Quantum bond vibrations in a C₁₉H₁₃⁺ skeleton with one five-membered ring and three seven-membered rings

In a Su–Schrieffer–Heeger model without Coulomb terms, 18 π electrons in all, each of spin ½, move on 19 carbon atoms, bonded along 1–2–3–4–5–6–7–8–9–10–11–12–1, 3–9, 6–19–18–17–7, 8–13–14–15–16–17. The one-electron matrix h has −t on each of the 22 bonds, and each t is the coordinate of its own untruncated oscillator, with the potential (t − 1)²/κ and the quantum ω. In units of an unstrained bond's hopping, κ = 1 and ω = 0.1. Enclose the ground energy E, counted from the free oscillators' zero-point energy.

Bounds are rounded outwards (lower ones down, upper ones up), and both terms of a bond's energy are rounded so as to lower it. The tables' gaps come from the printed numbers.

At t = 1, det(x + h) = x¹⁹ − 22x¹⁷ + 200x¹⁵ − 2x¹⁴ − 977x¹³ + 22x¹² + 2790x¹¹ − 80x¹⁰ − 4745x⁹ + 88x⁸ + 4695x⁷ + 78x⁶ − 2527x⁵ − 194x⁴ + 630x³ + 94x² − 45x − 8. The occupied Hückel levels are −2.501, −2.122, −1.794, −1.600, −1.461, −1.200, −1.087, −0.790, −0.333, which give −25.776. A Lewis structure that doubles 1–12, 3–9, 4–5, 6–19, 7–8, 10–11, 13–14, 15–16, 17–18, at t = 2, gives E ≤ −9·3 = −27.

At any geometry the electrons' energy is at least −tr|X| − μ, with X = h − μ, and tr|X| ≤ tr(A + XA⁻¹X)/2 for every matrix A > 0. That is quadratic in the t's, so H lies above a set of softened harmonic oscillators. For μ = 0 and a diagonal A, each atom adds −A/2. A bond gains −ct², with c the mean of 1/A on its two atoms, and its ground energy is −c/(1 − κc) + (ω/2)(√(1 − κc) − 1).
A = 2.5, as in McClelland's bound, gives E ≥ −19·1.25 − 22(0.6667 + 0.0113) = −38.666. Better, take A = 2.4 on the 13 atoms with two bonds and 2.8 on the six atoms with three bonds:
nine bonds of type 2–2: c = 5/12, 1 − κc = 7/12, energy −0.7143 − 0.0119
eight bonds of type 2–3: c = 65/168, 1 − κc = 103/168, energy −0.6311 − 0.0109
five bonds of type 3–3: c = 5/14, 1 − κc = 9/14, energy −0.5556 − 0.01
So E ≥ −(13·2.4 + 6·2.8)/2 − 9·0.7262 − 8·0.642 − 5·0.5656 = −38.4998.

From above, relaxing the bonds to t = 1 + κp, with p the bond order, moves the levels to −3.86, −3.35, −2.89, −2.57, −2.35, −1.91, −1.81, −1.30, −0.59, at an elastic cost of 7.767. From the unrounded levels, that determinant gives E ≤ −33.507, and mixing in states with one phonon and one electron–hole pair gives E ≤ −33.607 (30 ms). The unrounded levels' HOMO–LUMO gap goes from 0.525 to 0.988. The tables give upper minus lower bound relative to the upper bound's gain over Hückel, here 7.831. The choice A = |X|, with μ at the Fermi level, makes the inequality exact at one geometry. At the relaxed one its diagonal is 2.13, 2.06, 2.37, 2.10, 2.10, 2.36, 2.30, 2.36, 2.35, 2.05, 2.13, 2.08, 2.08, 2.12, 2.13, 2.08, 2.38, 2.08, 2.09. The first two rows are worked above, and each later bound is a separate certificate with a full matrix A.
A | E ≥ | gap
a number | −38.666 | 65%
by number of bonds | −38.4998 | 62%
|X| with every t ≈ 1.59 | no bound: the oscillators are unstable | undefined
|X| at the relaxed geometry | −34.030 | 5.4%
optimized (50 ms) | −33.987 | 4.9%

At the relaxed geometry the comparison potential touches the true one and is convex, so for classical nuclei that geometry is the global minimum (to 10⁻⁶ in energy). The optimized A leaves frequencies of 0.36 to 0.80 times ω. Against the determinant it loses 0.480, 5.6% of that in the potential's minimum and 94.4% in zero-point energy, while the phonon admixture gains 0.100. Uncertified:
bonds | Hückel p | relaxed t | mean t in the lower bound
1–2 | 0.69 | 1.70 | 1.69
1–12 | 0.60 | 1.58 | 1.59
2–3 | 0.55 | 1.55 | 1.55
3–4 | 0.52 | 1.47 | 1.48
3–9 | 0.51 | 1.53 | 1.51
4–5 | 0.73 | 1.79 | 1.76
5–6 | 0.52 | 1.46 | 1.49
6–7 | 0.49 | 1.50 | 1.48
6–19 | 0.57 | 1.60 | 1.55
7–8 | 0.57 | 1.61 | 1.58
7–17 | 0.45 | 1.41 | 1.43
8–9 | 0.41 | 1.35 | 1.38
8–13 | 0.58 | 1.57 | 1.56
9–10 | 0.62 | 1.65 | 1.62
10–11 | 0.62 | 1.61 | 1.61
11–12 | 0.66 | 1.68 | 1.66
13–14 | 0.67 | 1.70 | 1.69
14–15 | 0.61 | 1.58 | 1.58
15–16 | 0.68 | 1.71 | 1.69
16–17 | 0.56 | 1.56 | 1.56
17–18 | 0.57 | 1.59 | 1.54
18–19 | 0.69 | 1.68 | 1.70

one change | range of relaxed t | E ≥, relaxed A | E ≥, optimized A | E ≤ | gap
ω = 0.03 | as above | −33.665 | −33.659 | −33.539 | 1.5%
ω = 0.3 | as above | −35.072 | −34.830 | −33.773 | 13%
ω = 0.5 | as above | −36.114 | −35.594 | −33.911 | 21%
ω = 1 | as above | −38.720 | −37.317 | −34.183 | 37%
κ = 0.1 | 1.04 to 1.07 | −26.608 | −26.607 | −26.561 | 5.9%
κ = 0.2 | 1.08 to 1.15 | −27.436 | −27.434 | −27.345 | 5.7%
κ = 0.3 | 1.12 to 1.23 | −28.262 | −28.258 | −28.129 | 5.5%
κ = 1.2 | 1.41 to 1.97 | unstable | −35.624 | −35.173 | 4.8%
κ = 1.5 | 1.50 to 2.24 | unstable | −38.099 | −37.527 | 4.9%